Casimir bounds for Mn₁₅ as a 15-site fragment of the face-centred cubic lattice

Sites 1, 2, 3, 6, 7, 13 are Mn²⁺ (s = 5/2); sites 4, 5, 8…12, 14, 15 are Mn³⁺ (s = 2). H = Σ J Sᵢ·Sⱼ over 24 bonds (model values, cm⁻¹):
J = 12 on 8–9, 8–10, 8–11, 8–12
J = 10 on 4–9, 5–10, 9–11, 10–12, 11–14, 12–15
J = 4 on 2–6, 3–7
J = −4 on 1–4, 1–5, 2–8, 2–9, 3–8, 3–10, 6–8, 6–11, 7–8, 7–12, 13–14, 13–15
Bound E₀, the lowest of its 9.1×10¹⁰ energies, by splitting H into solvable pieces.

Bounds, including those in the coupled state's steps, are rounded outwards (lower ones down, upper ones up). Gaps, the slack and its shares come from the printed numbers.

If H is a sum of pieces, E₀ is at least the sum of their lowest eigenvalues. S(A) sums the spins on the sites A, so S(A)² = Σ s(s+1) + 2Σ Sᵢ·Sⱼ. Two such spins of sizes a and b, coupled to c (written a ⊗ b → c), have S(A)·S(B) = [c(c+1) − a(a+1) − b(b+1)]/2. Images are under the 4 symmetries generated by (2 3)(4 5)(6 7)(9 10)(11 12)(14 15) and (1 13)(2 6)(3 7)(4 14)(5 15)(9 11)(10 12).

Minimizing each bond, E₀ ≥ −12×4×2×(5/2) − 2×4×(5/2)×(5/2 + 1) − 6×10×2×(2 + 1) − 4×12×2×(2 + 1) = −958. That would need S₈·S(9,10,11,12) = −4×6 = −24, below its minimum −18.

A star is a site with some of its neighbours. A linear program shares the couplings among stars:
  2 S₈·S(9,10,11,12) ≥ −2×2×(8 + 1) = −36
  5 S₉·S(4,8,11) ≥ −5×2×(6 + 1) = −70; likewise S₁₀·S(5,8,12), S₁₁·S(8,9,14) and S₁₂·S(8,10,15)
  5 S₉·S(4,8) ≥ −5×2×(4 + 1) = −50; likewise S₁₀·S(5,8), S₁₁·S(8,14) and S₁₂·S(8,15)
  −4 S₁·S₄ ≥ −4×(5/2)×2 = −20; likewise S₁·S₅, S₁₃·S₁₄ and S₁₃·S₁₅
  4 S₂·S₆ ≥ −4×(5/2)×(5/2 + 1) = −35; likewise S₃·S₇
  −4 S₂·S₈ ≥ −4×(5/2)×2 = −20; likewise S₃·S₈, S₆·S₈ and S₇·S₈
  −4 S₂·S₉ ≥ −4×(5/2)×2 = −20; likewise S₃·S₁₀, S₆·S₁₁ and S₇·S₁₂
Pairs in several pieces get their full J: 2×5 = 10 on 4–9, 9–11; 2×5 + 2 = 12 on 8–9 (and pairs equivalent by symmetry). So E₀ ≥ −36 − 4×70 − 4×50 − 4×20 − 2×35 − 4×20 − 4×20 = −826. No weights do better: ⟨Sᵢ·Sⱼ⟩ = 5 on 1–4, 1–5, 2–8, 2–9, 3–8, 3–10, 6–8, 6–11, 7–8, 7–12, 13–14, 13–15; −8.75 on 2–6, 3–7; −5.5 on 4–9, 5–10, 11–14, 12–15; −4.5 on 8–9, 8–10, 8–11, 8–12; −4 on 9–11, 10–12 obeys all such inequalities at this energy. But it makes S(8,9,11)² = 18 + 2×(−2×4.5 − 4) = −8, below its minimum 0.

Adding triangles:
  5 S(8,9,11)² ≥ 0; likewise S(8,10,12)²
  2 S₉·S(4,8) ≥ −2×2×(4 + 1) = −20; likewise S₁₀·S(5,8), S₁₁·S(8,14) and S₁₂·S(8,15)
  −4 S₁·S₄ ≥ −4×(5/2)×2 = −20; likewise S₁·S₅, S₁₃·S₁₄ and S₁₃·S₁₅
  4 S₂·S₆ ≥ −4×(5/2)×(5/2 + 1) = −35; likewise S₃·S₇
  −4 S₂·S₈ ≥ −4×(5/2)×2 = −20; likewise S₃·S₈, S₆·S₈ and S₇·S₈
  −4 S₂·S₉ ≥ −4×(5/2)×2 = −20; likewise S₃·S₁₀, S₆·S₁₁ and S₇·S₁₂
  8 S₄·S₉ ≥ −8×2×(2 + 1) = −48; likewise S₅·S₁₀, S₁₁·S₁₄ and S₁₂·S₁₅
Pairs in several pieces get their full J: 8 + 2 = 10 on 4–9; 10 + 2 = 12 on 8–9 (and pairs equivalent by symmetry). Subtract the squares' s(s+1) terms, 30×6 = 180. So E₀ ≥ −4×20 − 4×20 − 2×35 − 4×20 − 4×20 − 4×48 − 180 = −762. Bicliques such as S(2,11)·S(6,8,9) gain nothing.

S(A)², S(B)² and S(A)·S(B) commute, so mixed pieces are solvable too, bonded or not:
  −0.5 S(4,14)·S(8,9,11) + 1.05 S(8,9,11)² is least at 4 ⊗ 0 → 4: −0.5×0 + 1.05×0 = 0 [2 images]
  −1.8 S(4,9)·S(8,11) + 2.375 S(4,9)² + 0.125 S(8,11)² is least at 0 ⊗ 0 → 0: −1.8×0 + 2.375×0 + 0.125×0 = 0 [4 images]
  5.75 S₉·S(4,8,11) + 1.15 S(4,8,11)² is least at 2 ⊗ 5 → 3: 5.75×(−12) + 1.15×30 = −34.5 [4 images]
  −4 S₂·S(8,9) + 1.7 S(8,9)² is least at 5/2 ⊗ 2 → 9/2: −4×5 + 1.7×6 = −9.8 [4 images]
  −4 S₁·S₄ ≥ −4×(5/2)×2 = −20; likewise S₁·S₅, S₁₃·S₁₄ and S₁₃·S₁₅
  4 S₂·S₆ ≥ −4×(5/2)×(5/2 + 1) = −35; likewise S₃·S₇
Pairs in several pieces get their full J: 2.3 − 0.5 − 1.8 = 0 on 4–8, 4–11; 5.75 + 4.75 − 0.5 = 10 on 4–9; 5.75 + 3.4 + 2.3 + 2.1 + 0.25 − 1.8 = 12 on 8–9; 2×5.75 + 2.1 − 2×1.8 = 10 on 9–11 (and pairs equivalent by symmetry). Subtract the squares' s(s+1) terms, 53.7×6 = 322.2. So E₀ ≥ −4×34.5 − 4×9.8 − 4×20 − 2×35 − 322.2 = −649.4.

Any state's mean energy bounds E₀ from above. A collinear state with 2, 3, 9, 10, 13, 14, 15 down frustrates 2–8, 3–8, 8–11, 8–12 and gives −2×48 − 6×40 − 2×25 − 10×20 + 2×20 + 2×48 = −450. In a coupled state Sᵢ acts as gᵢS(A) (projection theorem), with g = 1 at first. Joining A to B adds the energy K times the product S(A)·S(B), where K = Σ J gᵢgⱼ over the bonds between them:
  Align S(1,4,5,7) to 9: g = 2/9 for s = 2 and 5/18 for s = 5/2, inner bonds −2×4×5 = −40.
  Align S(2,13,14,15) to 9: g = 2/9 for s = 2 and 5/18 for s = 5/2, inner bonds −2×4×5 = −40.
  Align S(9,10) to 4: g = 1/2.
  Align S(11,12) to 4: g = 1/2.
  S(1,4,5,7) with S₃, 9 ⊗ 5/2 → 13/2: product (48.75 − 90 − 8.75)/2 = −25, K = 4×(5/18) = 10/9, energy −250/9; g scales by (90 − 25)/48.75 = 4/3 and −1/3.
  S₈ with S(9,10), 2 ⊗ 4 → 4: product (20 − 6 − 20)/2 = −3, K = 2×12×(1/2) = 12, energy −36; g scales by (6 − 3)/20 = 3/20 and 17/20.
  S(1,3,4,5,7) with S(11,12), 13/2 ⊗ 4 → 21/2: product (120.75 − 48.75 − 20)/2 = 26, K = −4×(10/27)×(1/2) = −20/27, energy −520/27; g scales by (48.75 + 26)/120.75 = 13/21 and 8/21.
  S(1,3,4,5,7,11,12) with S(8,9,10), 21/2 ⊗ 4 → 13/2: product (48.75 − 120.75 − 20)/2 = −46, K = −4×(−13/63)×(3/20) − 4×(−13/63)×(17/40) + 2×10×(104/567)×(17/40) − 4×(3/20)×(130/567) + 2×12×(3/20)×(4/21) + 2×10×(4/21)×(17/40) > 4.20088, energy < −193.240; g scales by (120.75 − 46)/48.75 = 23/15 and −8/15.
  S(1,3,4,5,7…12) with S₆, 13/2 ⊗ 5/2 → 9: product (90 − 48.75 − 8.75)/2 = 16.25, K = −4×(−2/25) − 4×(92/315) = −1336/1575, energy −4342/315; g scales by (48.75 + 16.25)/90 = 13/18 and 5/18.
  S(1,3…12) with S(2,13,14,15), 9 ⊗ 9 → 0: product (0 − 90 − 90)/2 = −90, K = 4×(5/18)×(5/18) − 4×(−13/225)×(5/18) − 4×(−221/1350)×(5/18) + 2×10×(598/2835)×(2/9) > 1.49222, energy < −134.299.
So E₀ ≤ −2×40 − 250/9 − 36 − 520/27 − 193.240 − 4342/315 − 134.299 < −504.36, with S = 0.

method | certified E₀ | relative gap to −559.35
24 bonds | ≥ −958.00 | 71%
+ 313 stars | ≥ −826.00 | 48%
+ 8 triangles | ≥ −762.00 | 36%
+ 14 bicliques | ≥ −762.00 | 36%
20 pieces as above | ≥ −649.40 | 16%
best mixed pieces found on pairs, ≤ 6 connected sites, stars or bicliques (0.8 s) | ≥ −629.91 | 13%
SDP, ⟨O†O⟩ ≥ 0 for O linear in the spins (32 moments, <0.1 s) | ≥ −735.77 | 32%
SDP, O quadratic (1485 moments, 4 s) | ≥ −570.37 | 2.0%
collinear | ≤ −450.00 | 20%
coupled | ≤ −504.36 | 9.8%
matrix-product state (80 multiplets kept, S = 5, 15 s) | ≤ −559.35 | 0

Uncertified ⟨Sᵢ·Sⱼ⟩, averaged over images, in the matrix-product state (coupled state in brackets): 4.74 (5.00) on 1–4, −7.62 (−6.94) on 2–6, 0.50 (−0.003) on 2–8, 3.78 (4.42) on 2–9, −4.90 (−3.90) on 4–9, −2.26 (−1.41) on 8–9, −2.46 (−3.72) on 9–11. The last split's slack, −559.35 + 649.4 = 90.05, divides among its pieces by how far their means in that state (from unrounded correlations) exceed their minima:
piece | mean | minimum | share with images
−1.8 S(4,9)·S(8,11) + 2.375 S(4,9)² + 0.125 S(8,11)² | 7.6 | 0 | 34%
−4 S₂·S(8,9) + 1.7 S(8,9)² | −4.4 | −9.8 | 24%
5.75 S₉·S(4,8,11) + 1.15 S(4,8,11)² | −30.8 | −34.5 | 16%
−0.5 S(4,14)·S(8,9,11) + 1.05 S(8,9,11)² | 5.2 | 0 | 12%
4 S₂·S₆ | −30.5 | −35 | 10%
−4 S₁·S₄ | −19.0 | −20 | 4%